Is there a gap in a qutrit chain with the moves 01 ↔ 10 and 02 ↔ 20?

Each site of an infinite chain has the states |0⟩, |1⟩, |2⟩, and H = Σhᵢ, where hᵢ acts on 2 consecutive sites as P₁ + P₂ + 2P₃, with orthogonal projectors on
P₁: 2|01⟩ + |10⟩
P₂: 3|02⟩ − 2|20⟩
P₃: the span of |12⟩, |22⟩
Bound Δ, the infimum of the positive spectrum over all finite defects and domain walls between zero-energy states.

All bounds are rounded outwards (lower ones down, upper ones up). The percentage after “at least” comes from the printed bounds, and is rounded down.

The moves conserve the counts N(1) and N(2). Up to period 3, the repeating patterns on which no term acts are 0 and 1.

Upper bounds. H maps a finite defect in such patterns only to other shapes and positions of it, and any positive level among these is at least Δ (z is the Bloch phase per step, tried at ±1). A search of hundreds of defects for low levels gave these examples:
- …000 1 000… only hops, in steps of 1. On it 5H = 5 + 2z + 2z⁻¹. At z = −1 this is 1/5.
- …000 2 000… only hops, in steps of 1. On it 13H = 13 − 6z − 6z⁻¹. At z = 1 this is 1/13.

On 3 sites, h₁+h₂ splits the strings on which it acts into connected classes:
001 010 100 (and 1 more with this spectrum): [[4,2,0], [2,5,2], [0,2,1]]/5, eigenvalues 0, 3/5, 7/5
002 020 200: [[9,−6,0], [−6,13,−6], [0,−6,4]]/13, eigenvalues 0, 7/13, 19/13
012 102 120: [[182,26,0], [26,58,−30], [0,−30,150]]/65, characteristic polynomial 65x³ − 390x² + 692x − 312, eigenvalues 0.685, 2.42, 2.90
021 201 210: [[45,−30,0], [−30,72,26], [0,26,13]]/65, characteristic polynomial x(65x² − 130x + 49), eigenvalues 0, (65 − 4√65)/65, (65 + 4√65)/65
022 202 220: [[35,−6,0], [−6,13,−6], [0,−6,30]]/13, characteristic polynomial 169x³ − 1014x² + 1823x − 870, eigenvalues 0.753, 2.41, 2.84
112 (and 3 more with this spectrum): 2
122 (and 1 more with this spectrum): 4

Lower bounds. Let εₘ be the least nonzero level of m consecutive terms with open ends. Terms more than 1 apart commute, so their products are ≥ 0, and ‖h‖ ≤ 2. Squaring the block and adding its translates, as Knabe did, then gives Δ ≥ (mεₘ − 2)/(m − 1), which no length below makes positive. A semidefinite program also finds a γ for which H² − γH splits into positive m-term pieces and positive distant products, so Δ ≥ γ.
m | largest matrix | εₘ ≥ | in the class of | unknowns in the program | γ | seconds
2 | 3 | 0.5038 | 021 | 4 | 0.0769230 | 0.05
3 | 6 | 0.3472 | 0002 | – | not run | 0.02
4 | 10 | 0.2532 | 00002 | – | not run | 0.05
5 | 20 | 0.2005 | 000002 | – | not run | 0.1
6 | 35 | 0.1675 | 0000012 | – | not run | 0.3
7 | 70 | 0.1454 | 00000012 | – | not run | 0.7

A short certificate, checked exactly, is M = {h₁,h₂} + ΣᵢΣ_P aᵢ(P) g(P) Pᵢ ≥ 0, where h = Σg(P) P:
projector | g | a₁, a₂ | g − Σa
P₁ | 1 | 1/3, 23/39 | 1/13
P₂ | 1 | 6/13, 6/13 | 1/13
P₃ | 2 | 3/2, 11/26 | 1/13
The anticommutators have total weight 1 at distance 1, as in H², and farther terms commute and have products ≥ 0. So the translates of M add up to at most H² − (1/13)H, and Δ ≥ 1/13. On each class of connected states on which a term acts, M is
001 010 100 (and 1 more with this spectrum): [[460,542,156], [542,687,208], [156,208,65]]/975, characteristic polynomial x(24375x² − 30300x + 749), eigenvalues 0, 0.0252, 1.22
002 020 200: [[54,−90,36], [−90,150,−60], [36,−60,24]]/169, eigenvalues 0 (×2), 228/169
012 102 120: [[10933,3068,−468], [3068,1681,−3114], [−468,−3114,11085]]/2535, eigenvalues 0.00553, 4.16, 5.19
021 201 210: [[810,−1476,−468], [−1476,2804,910], [−468,910,299]]/2535, eigenvalues 0, 0.0128, 1.53
022 202 220: [[665,−246,36], [−246,150,−216], [36,−216,739]]/169, eigenvalues 0.0161, 3.93, 5.24
112 (and 1 more with this spectrum): 11/13
121 (and 1 more with this spectrum): 3
122 (and 1 more with this spectrum): 154/13

The certificate meets the last defect's level, so Δ = 1/13 exactly. The level ε₇ exceeds Δ by at least 89%.